Error bounds on the electric field gradient at Be in HBeCN

HBeCN is linear, in the order H–Be–C–N along z. It has Be–H = 1.32 Å, Be–C = 1.66 Å and C–N = 1.16 Å. Ĥ is the Coulomb Hamiltonian of 8 electrons (10 more are frozen) in 9 orbitals: 6σ² 7σ² 1π⁴ of Hartree–Fock (RHF) in cc-pVDZ, and the lowest 5 of the 7 virtual combinations closest to the ANO-RCC-MB space. Its rounded integrals define a finite-basis problem, not the continuum one. Energies are in mEh, with totals counted from E(RHF) = −107.543 Eh. The Fock levels are 6σ −554 (76% on N), 7σ −496 (51% on H), 1π −475 (52% on N), 2π 72 (84% on Be), 8σ 300 (63% on Be) and 3π 355 (51% on C). Percentages are uncertified weights of orbitals on atoms and, below, of vectors in excitations i → a of the RHF determinant (only the largest are listed).

ψ is the lowest of 1386 ¹A₁ states (in C₂v), and A is the electric field gradient at Be, Σq(3z² − r²)/r⁵ over all other charges q, about that nucleus (in a.u.). Operators are projected on these states. Enclose ⟨A⟩ in ψ from the means E, a and standard deviations σ, Δ of Ĥ, A in trial states φ: configuration interaction truncated by excitation rank. A sharp floor under the second level may be used. Bounds are rounded outwards. Widths are taken from the printed bounds; other table entries, intermediate steps and diagnostics use unrounded values.

As an exception, ratios quoted in the text come from the printed numbers. Bounds on sin θ are rounded up, and the worst-case cos θ down.

The one-electron matrix of A has the rounded eigenvalues −0.168, −0.043 (×2), −0.042, −0.012 (×2), 0.029, 0.142 (×2), and the nuclei and frozen electrons add 0.197. Filling the unrounded ones from either end with 4 pairs gives A₋ = −0.4 ≤ A ≤ A₊ = 0.8. Shell by shell, RHF gives 0.1966 (nuclei and frozen electrons) − 2×0.0350 (6σ) − 2×0.1472 (7σ) − 4×0.0214 (1π) ≈ −0.253. The determinant's Δ² = 2×0.0559² (7σ → 8σ) + 4×0.0209² (1π → 3π) + 2×0.0177² (6σ → 8σ) + 4×0.00955² (1π → 2π) ≈ 0.095², and its σ² = 332² is 61% 1π² → 3π², 24% 1π² → 2π 3π and 6.0% 1π² → 2π². The second ¹A₁ level (86% 1π → 2π), rounded down, is β = 215. A verified Cholesky factorization of Ĥ − β plus a rank-one term proves that only ψ lies below it (this step needs the whole matrix, and is not timed below).

Write ψ = φ cos θ + χ sin θ, with χ ⊥ φ. Any admixture of levels above β adds to the spread of φ's energy, so (Temple, Eckart) tan θ ≤ σ/(β − E), which for CISD is 88.53/(215 + 83.0): at worst, sin θ = 0.2848 and cos θ = 0.9585. If B ⪰ 0 has mean b in φ, Cauchy–Schwarz gives ⟨B⟩ ≥ ⟨ψ|B|φ⟩²/b ≥ (b cos θ − Δ sin θ)²/b for a positive bracket (Weinhold). Here a = −0.251 and Δ = 0.09515. For B = A + 0.4 the bracket is 0.149×0.9585 − 0.09515×0.2848 = 0.116, so ⟨A⟩ ≥ −0.4 + 0.116²/0.149 ≈ −0.31. For B = 0.8 − A the bracket is 1.051×0.9585 − 0.09515×0.2848 = 0.980, so ⟨A⟩ ≤ 0.8 − 0.980²/1.051 ≈ −0.11.

The same steps for each trial state, with the milliseconds taken to find it, give:
φ | dimension | ms | E | σ | a | Δ | sin θ ≤ | lower | upper
RHF | 1 | <0.1 | 0.0 | 332 | −0.253 | 0.0949 | 0.840 | A₋ | 0.57
CISD | 68 | 0.4 | −83.0 | 88.5 | −0.251 | 0.0951 | 0.285 | −0.31 | −0.11
CISDT | 280 | 4 | −83.3 | 84.5 | −0.250 | 0.0956 | 0.273 | −0.31 | −0.12
CISDTQ | 726 | 39 | −87.3 | 11.1 | −0.250 | 0.0960 | 0.0369 | −0.257 | −0.241
CISDTQ5 | 1128 | 140 | −87.3 | 8.30 | −0.249 | 0.0961 | 0.0275 | −0.255 | −0.243
CISDTQ56 | 1339 | 250 | −87.3 | 0.463 | −0.24946 | 0.0961 | 0.00154 | −0.24976 | −0.24916

The RHF value, −0.2533499, is first excluded by CISDTQ56, and that proves that correlation in this space raises ⟨A⟩ by 0.00358 to 0.00419 a.u. ⟨A⟩ is negative, as CISD is the first to prove. The width at CISDTQ56 is 15% of 0.00389, the distance from RHF's −0.25335 to the uncertified true −0.24946.

Diagonalization (uncertified) gives E₀ = −87.31 and ⟨A⟩ = −0.249464, and locates the slack. For some of the trial states, the table compares the bound on sin θ that an exact E₀ would allow with the true value, and then shows what the error χ is made of and how much it changes ⟨A⟩:
φ | E − E₀ | Eckart's √((E − E₀)/(β − E₀)) | true sin θ | χ | cosine of χ and (A − a)φ | linear term, sin 2θ ⟨χ, Aφ⟩ | ⟨A⟩ − a
CISD | 4.3 | 0.12 | 0.052 | 84% quadruples | 0.11 | 0.0010 | 0.0012
CISDT | 4.0 | 0.12 | 0.050 | 93% quadruples | 0.051 | 0.00049 | 0.00055
CISDTQ | 0.043 | 0.012 | 0.0040 | 51% 6-fold excitations | 0.058 | 4.5×10⁻⁵ | 5.0×10⁻⁵
CISDTQ5 | 0.024 | 0.0089 | 0.0029 | 97% 6-fold excitations | 0.037 | 2.1×10⁻⁵ | 2.4×10⁻⁵
CISDTQ56 | 5.9×10⁻⁵ | 0.00045 | 0.00013 | 92% 7-fold excitations | 0.0030 | 7.6×10⁻⁸ | 8.6×10⁻⁸

At CISDT, the bound on sin θ is 5.5 times the truth: it allows for an error only 302 above E₀, while the root-mean-square excitation is 1710. For CISDT, (A − a)φ is 86% singles and χ mainly quadruples, and taking the two as parallel overstates the linear term 20-fold.

With CISDTQ56's sin θ ≤ 0.00154, other observables are bounded too:
observable | range | RHF | a | Δ | lower | upper
quadrupole moment Θ_zz, ½Σq(3z² − r²) over all charges q, about the centre of nuclear charge (in ea₀²) | [−34.5, 48] | −5.114 | −4.740 | 10.9 | −4.774 | −4.706
dipole moment μ_z, Σqz over all charges q, about the centre of nuclear charge (in D) | [−40, 67] | −2.747 | −2.722 | 5.70 | −2.740 | −2.704

Varying Be–C, with new orbitals, CISDTQ56 gives:
Be–C | β − E | σ | sin θ ≤ | range | a | Δ | lower | upper
1.40 Å | 297 | 0.448 | 0.00151 | [−0.45, 0.86] | −0.24477 | 0.101 | −0.24508 | −0.24446
1.66 Å | 302 | 0.463 | 0.00154 | [−0.4, 0.8] | −0.24946 | 0.0961 | −0.24976 | −0.24916
1.90 Å | 304 | 0.614 | 0.00202 | [−0.37, 0.77] | −0.22830 | 0.107 | −0.22874 | −0.22786
2.20 Å | 294 | 0.952 | 0.00324 | [−0.34, 0.73] | −0.2003 | 0.119 | −0.2011 | −0.1995
2.70 Å | 251 | 0.878 | 0.00351 | [−0.319, 0.627] | −0.1726 | 0.107 | −0.1734 | −0.1718

So ⟨A⟩ is lower at 1.66 Å than at any other value shown.